Anharmonic zero-point energy of HTeF

In dimensionless normal coordinates q ∈ ℝ³, without rotational and Coriolis terms, model HTeF by H = Σωᵢ(pᵢ² + qᵢ²)/2 + V₃ + V₄ + 0.5Σqᵢ⁶, with pᵢ = −i∂ᵢ. In cm⁻¹, ω₁ = 2097 (Te–H stretch), ω₂ = 697 (bend) and ω₃ = 599 (Te–F stretch), and

V₃ = −202q₁³ + 160q₁q₂² − 49q₁q₂q₃ − 15q₂³ − 17q₂²q₃ − 30q₃³,
V₄ = 25q₁⁴ − 76q₁²q₂² − 1.4q₁²q₃² + 7.3q₂⁴ + 1.5q₂²q₃² + 2.1q₃⁴.

These are the leading terms, rounded, of a fit to B3LYP/def2-TZVPP gradients, and the sextic wall is added by hand. Bound the lowest eigenvalue E. All claims are about this model, not about experiment.

Bounds, including any figure marked "at least", are rounded outwards (lower ones down, upper ones up), and the threshold for t is rounded up. Widths and percentages come from the printed numbers.

The wall is needed. Without it, the potential along q = t(1, 1, 0) is 1397t² − 57t³ − 43.7t⁴, negative beyond t = 5.04, so a wave packet moved out there has arbitrarily low energy.

The harmonic ground state has energy 1696.5, plus ¾(25 + 7.3 + 2.1) + ¼(−76 − 1.4 + 1.5) = 6.825 from V₄ and 2.8125 from the wall. So E ≤ 1706.1375. At second order, V₃'s mean slopes lower this by 223²/4194 + 22.5²/1394 + 53.5²/1198 = 14.61, and its three-quantum states by 7.28 (4.86 from q₁³). The result, 1684.25, is no bound.

For polynomials Wᵢ(q), ‖(∂ᵢ + Wᵢ)ψ‖² ≥ 0 says that pᵢ² ≥ ∂ᵢWᵢ − Wᵢ². So E ≥ L if the potential plus Σωᵢ(∂ᵢWᵢ − Wᵢ²)/2 − L is a sum of squares. A semidefinite program finds W and a Gram matrix of size 20, which are then made exact and checked. The slack is the distance from L to the best upper bound, 1685.07, relative to the 21.1 by which the harmonic state lies above that.

terms in Wᵢ | coefficients | L | slack | time
linear | 12 | 1125.5 | 2650% | 100 ms
linear, and qᵢ², qᵢ³ | 18 | 1535.4 | 709% | 100 ms
any quadratic (without qᵢ³) | 30 | 1373.9 | 1470% | 100 ms
cubic in qᵢ and one other mode | 48 | 1669.0 | 76% | 200 ms
any cubic | 60 | 1682.4 | 13% | 200 ms

Ritz's method gives E ≤ 1691.85 with up to 2 quanta (10 states), 1685.13 with up to 4 quanta (35 states), 1685.08 with up to 6 quanta (84 states) and 1685.07 with up to 14 quanta (680 states).

The last certificate's largest terms are

W₁ ≈ 0.996q₁ − 0.095q₁² − 0.078 + 0.039q₂² − 0.02q₁q₂²
W₂ ≈ 0.992q₂ + 0.108q₁q₂ − 0.046q₁²q₂ − 0.024 − 0.021q₂²
W₃ ≈ 1.003q₃ − 0.059 − 0.049q₃² − 0.016q₁q₂ − 0.009q₂²

To first order, −202q₁³ calls for 3·(−202)/6291 = −0.096 as the coefficient of q₁² in W₁; the optimum has −0.095. The dual program is a relaxation: it minimizes the energy over moments of q that obey just these inequalities. The next table gives the fall in L when one Wᵢ alone is kept linear, and uncertified moments for linear W / cubic W / the best Ritz state.

mode | loss | ⟨q⟩ | ⟨q²⟩ | ⟨q⁴⟩
1 (2097) | 260 | −0.026 / 0.107 / 0.105 | 0.758 / 0.529 / 0.525 | 14.39 / 0.77 / 0.85
2 (697) | 9.3 | 0.093 / 0.034 / 0.033 | 1.132 / 0.509 / 0.507 | 28.88 / 0.80 / 0.77
3 (599) | 21 | 0.017 / 0.088 / 0.086 | 0.548 / 0.509 / 0.506 | 4.78 / 0.78 / 0.77

Of the first row's slack, the second row (one-mode terms) removes 73%, and the fourth (those and pairs of modes) 97%. For this model of HTeF, 1682.4 ≤ E ≤ 1685.07, a width of 0.16% of E. The harmonic value 1696.5 is too high by at least 11, and the second-order one is not excluded. With the wall raised from 0.5, the same methods give [1686.5, 1691.1] (width 4.6) at 1.5 and [1698, 1710] (width 12) at 5.

Gaps and ratios use the printed bounds unless stated. Intermediate decimals and uncertified values are each rounded from full precision. The final lower bound is the row 'any cubic', and needs its whole certificate, not just the terms printed.